Lower bounds from smaller clusters, for a biexciton with hole masses 3 and 1 and electron mass 3 in a plane

Four point charges move in a continuous plane, with H = Σ pᵢ²/2mᵢ + Σᵢ<ⱼ qᵢqⱼ/rᵢⱼ and ħ = 1. Particles 1 to 4 have charges +1, −1, −1, +1 and masses 3, 3, 3, 1. E is the bottom of the spectrum, at zero total momentum, with identical particles symmetric in space. Labels such as 12 name groups of particles. Bound E by splitting H.

Bounds are rounded outwards (lower ones down, upper ones up). Gaps, and percentages of them, come from the printed numbers.

If H is split into pieces, E is at least the sum of their ground energies. An attraction −g/r with kinetic energy νk²/2, where the momentum k is conjugate to the separation, has the ground energy −2g²/ν. An isolated pair has ν = 1/mᵢ + 1/mⱼ:
attracting pairs | g | ν | energy alone
12, 13 | 1 | 2/3 | −3
24, 34 | 1 | 4/3 | −1.5

Drop the repulsions (14, 23) and divide each particle's kinetic energy equally among its attractions. Rounded down, the pairs get ν₁₂ = ν₁₃ = 1/3; ν₂₄ = ν₃₄ = 2/3, so E ≥ −2[2 × 1/(1/3) + 2 × 1/(2/3)] = −18.000. Better, particle 1 gives 0.5 to 12 and 0.5 to 13; 2 gives all to 12; 3 gives all to 13; 4 gives 0.5 to 24 and 0.5 to 34. Then ν₁₂ = ν₁₃ = ν₂₄ = ν₃₄ = 0.5, and E ≥ −2[4 × 1/0.5] = −16.000.

At zero total momentum p₁ can be eliminated, and any combination Σcₙpₙ with cⱼ − cᵢ = 1 (and c₁ = 0) is conjugate to the separation of i and j. A semidefinite program picks
k₁₂ = p₂ + 0.33p₃ + 0.55p₄, ν₁₂ = 0.557
k₁₃ = 0.33p₂ + p₃ + 0.55p₄, ν₁₃ = 0.557
k₂₄ = −0.22p₂ + 0.1p₃ + 0.78p₄, ν₂₄ = 0.81
k₃₄ = 0.1p₂ − 0.22p₃ + 0.78p₄, ν₃₄ = 0.81
To three decimals, Σνk² is 0.665p₂² + 0.665p₃² + 1.323p₄² + 0.664p₂·p₃ + 0.663p₂·p₄ + 0.663p₃·p₄, and twice the kinetic energy is 0.667p₂² + 0.667p₃² + 1.333p₄² + 0.667p₂·p₃ + 0.667p₂·p₄ + 0.667p₃·p₄. Unrounded, the latter minus the former is positive semidefinite. So E ≥ −2[2 × 1/0.557 + 2 × 1/0.81] ≥ −12.120.

A triple can also keep part of a repulsion. Each takes a positive part of the kinetic form, which fixes its three ν (rounded here, with their shares of the isolated values; the rest of each is spent in triples that lack that pair). Its energy is at least inf (hφ)/φ for its Hamiltonian h and any φ > 0 (Barta). Here log φ is a polynomial of 255 terms in compactified distances, and Bernstein expansions verify the infimum. With optimized shares:
123: potential −0.67/r₁₂ − 0.67/r₁₃ + 0.78/r₂₃, with ν₁₂ = 0.4269 (64%), ν₁₃ = 0.4269 (64%), ν₂₃ = 0.1474 (22%). Its pair 12 alone would have −2.103, and the triple is above −2.2790.
124 (and likewise 134): potential −0.33/r₁₂ − 0.65/r₂₄ + 0.5/r₁₄, with ν₁₂ = 0.2249 (34%), ν₂₄ = 0.6559 (49%), ν₁₄ = 0.2121 (16%). Its pair 24 alone would have −1.288, and the triple is above −1.3102.
234: potential −0.35/r₂₄ − 0.35/r₃₄ + 0.22/r₂₃, with ν₂₄ = 0.4961 (37%), ν₃₄ = 0.4961 (37%), ν₂₃ = 0.0282 (4.2%). Its pair 24 alone would have −0.4939, and the triple is above −0.8171.
So E ≥ −2.2790 − 2 × 1.3102 − 0.8171 ≥ −5.717.

From above, 200 correlated Gaussians give E ≤ −4.950, in ball arithmetic. Relative to that energy:
pieces | E ≥ | gap | seconds
pairs, equal shares | −18.000 | 264% | –
pairs, tuned shares | −16.000 | 223% | –
pairs, mixed momenta | −12.120 | 145% | 0.02
triples | −5.717 | 15% | 160
Thus −5.717 ≤ E ≤ −4.950, from the row for triples. Triples close 89% of the gap that pairs leave.

The rest is uncertified. The triples' own trial energies add up to −5.646, so up to about 9.3% of their gap comes from bounding them, and the rest from the splitting. With the repulsions dropped, the best triples would give about −11.6. In the Gaussian state the repulsion is 1.79 (14) and 2.03 (23), or 53% of the pairs' gap of 7.170. Each triple's mean in that state exceeds its bound. The last column is the loss, relative to |E|, of the best splitting without that triple and its copies.
triple | mean | excess, over all copies | loss without it
123 | −2.1280 | 0.1510 | 29%
124 (×2) | −1.0798 | 0.4608 | 42%
234 | −0.6630 | 0.1541 | 4.3%

The relaxations' optimal ⟨1/r⟩, beside the Gaussian state's:
pairs | coupling | pairs' optimum | triples' optimum | Gaussians
12, 13 | −1 | 7.18 | 4.4 | 4.36
14 | +1 | dropped | 1.4 | 1.79
23 | +1 | dropped | 1.7 | 2.03
24, 34 | −1 | 4.94 | 2.9 | 2.50